Quantum bond vibrations in a C₁₂H₁₀ skeleton with one four-membered ring and one six-membered ring

In a Su–Schrieffer–Heeger model without Coulomb terms, 12 π electrons in all, each of spin ½, move on 12 carbon atoms, bonded along 1–2–3–4–5–6–7–8–9–10, 3–12–11–6, 5–8. The one-electron matrix h has −t on each of the 13 bonds, and each t is the coordinate of its own untruncated oscillator, with the potential (t − 1)²/κ and the quantum ω. In units of an unstrained bond's hopping, κ = 0.8 and ω = 0.1. Enclose the ground energy E, counted from the free oscillators' zero-point energy.

Bounds are rounded outwards (lower ones down, upper ones up), and both terms of a bond's energy are rounded so as to lower it. The tables' gaps come from the printed numbers.

At t = 1, det(x + h) = (x − 1)(x + 1)(x¹⁰ − 12x⁸ + 46x⁶ − 65x⁴ + 28x² − 1). The occupied Hückel levels are −2.457, −1.855, −1.342, −1.000, −0.826, −0.198, which give −15.356. A Lewis structure that doubles 1–2, 3–12, 4–5, 6–11, 7–8, 9–10, at t = 1.8, gives E ≤ −6·2.8 = −16.8.

At any geometry the electrons' energy is at least −tr|X|, with X = h − μ, and tr|X| ≤ tr(A + XA⁻¹X)/2 for every matrix A > 0. That is quadratic in the t's, so H lies above a set of softened harmonic oscillators. For μ = 0 and a diagonal A, each atom adds −A/2. A bond gains −ct², with c the mean of 1/A on its two atoms, and its ground energy is −c/(1 − κc) + (ω/2)(√(1 − κc) − 1).
A = 2.3, as in McClelland's bound, gives E ≥ −12·1.15 − 13(0.6667 + 0.0097) = −22.5932. Better, take A = 1.7 on the two atoms with one bond, 2.2 on the six atoms with two bonds and 2.6 on the four atoms with three bonds:
two bonds of type 1–2: c = 195/374, 1 − κc = 109/187, energy −0.8945 − 0.0119
one bond of type 2–2: c = 5/11, 1 − κc = 7/11, energy −0.7143 − 0.0102
eight bonds of type 2–3: c = 60/143, 1 − κc = 95/143, energy −0.6316 − 0.0093
two bonds of type 3–3: c = 5/13, 1 − κc = 9/13, energy −0.5556 − 0.0084
So E ≥ −(2·1.7 + 6·2.2 + 4·2.6)/2 − 2·0.9064 − 1·0.7245 − 8·0.6409 − 2·0.564 = −22.2925.

From above, relaxing the bonds to t = 1 + κp, with p the bond order, moves the levels to −3.49, −2.69, −2.07, −1.59, −1.40, −0.64, at an elastic cost of 4.256. From the unrounded levels, that determinant gives E ≤ −19.512, and mixing in states with one phonon and one electron–hole pair gives E ≤ −19.554 (20 ms). The unrounded levels' HOMO–LUMO gap goes from 0.396 to 1.284. The tables give upper minus lower bound relative to the upper bound's gain over Hückel, here 4.198. The choice A = |X|, with μ at the Fermi level, makes the inequality exact at one geometry. At the relaxed one its diagonal is 1.64, 2.07, 2.27, 1.97, 2.15, 2.16, 1.73, 2.12, 2.09, 1.60, 2.01, 1.95. The first two rows are worked above, and each later bound is a separate certificate with a full matrix A.
A | E ≥ | gap
a number | −22.5932 | 72%
by number of bonds | −22.2925 | 65%
|X| with every t ≈ 1.47 | no bound: the oscillators are unstable | undefined
|X| at the relaxed geometry | −19.729 | 4.2%
optimized (7 ms) | −19.725 | 4.1%

At the relaxed geometry the comparison potential touches the true one and is convex, so for classical nuclei that geometry is the global minimum (to 10⁻⁶ in energy). The optimized A leaves frequencies of 0.34, 0.57, 0.60, 0.62, 0.64, 0.65, 0.68, 0.71, 0.77, 0.78, 0.79, 0.81, 0.85 times ω. Against the determinant it loses 0.213, 1.6% of that in the potential's minimum and 98.4% in zero-point energy, while the phonon admixture gains 0.042. Uncertified:
bonds | Hückel p | relaxed t | mean t in the lower bound
1–2 | 0.89 | 1.75 | 1.74
2–3 | 0.43 | 1.27 | 1.28
3–4 | 0.51 | 1.42 | 1.43
3–12 | 0.65 | 1.55 | 1.53
4–5 | 0.75 | 1.61 | 1.59
5–6 | 0.53 | 1.44 | 1.42
5–8 | 0.20 | 1.11 | 1.13
6–7 | 0.30 | 1.16 | 1.19
6–11 | 0.68 | 1.58 | 1.56
7–8 | 0.77 | 1.70 | 1.66
8–9 | 0.49 | 1.30 | 1.31
9–10 | 0.85 | 1.74 | 1.73
11–12 | 0.61 | 1.47 | 1.48

one change | range of relaxed t | E ≥, relaxed A | E ≥, optimized A | E ≤ | gap
ω = 0.03 | as above | −19.577 | −19.577 | −19.525 | 1.2%
ω = 0.3 | as above | −20.162 | −20.133 | −19.629 | 12%
ω = 0.5 | as above | −20.595 | −20.518 | −19.694 | 19%
ω = 1 | as above | −21.677 | −21.410 | −19.827 | 35%
κ = 0.1 | 1.02 to 1.09 | −15.906 | −15.905 | −15.870 | 6.8%
κ = 0.2 | 1.04 to 1.18 | −16.453 | −16.451 | −16.388 | 6.1%
κ = 0.3 | 1.05 to 1.27 | −16.998 | −16.996 | −16.909 | 5.6%
κ = 1.2 | 1.14 to 2.14 | unstable | −21.927 | −21.710 | 3.4%
κ = 1.5 | 1.16 to 2.44 | unstable | −23.591 | −23.344 | 3.1%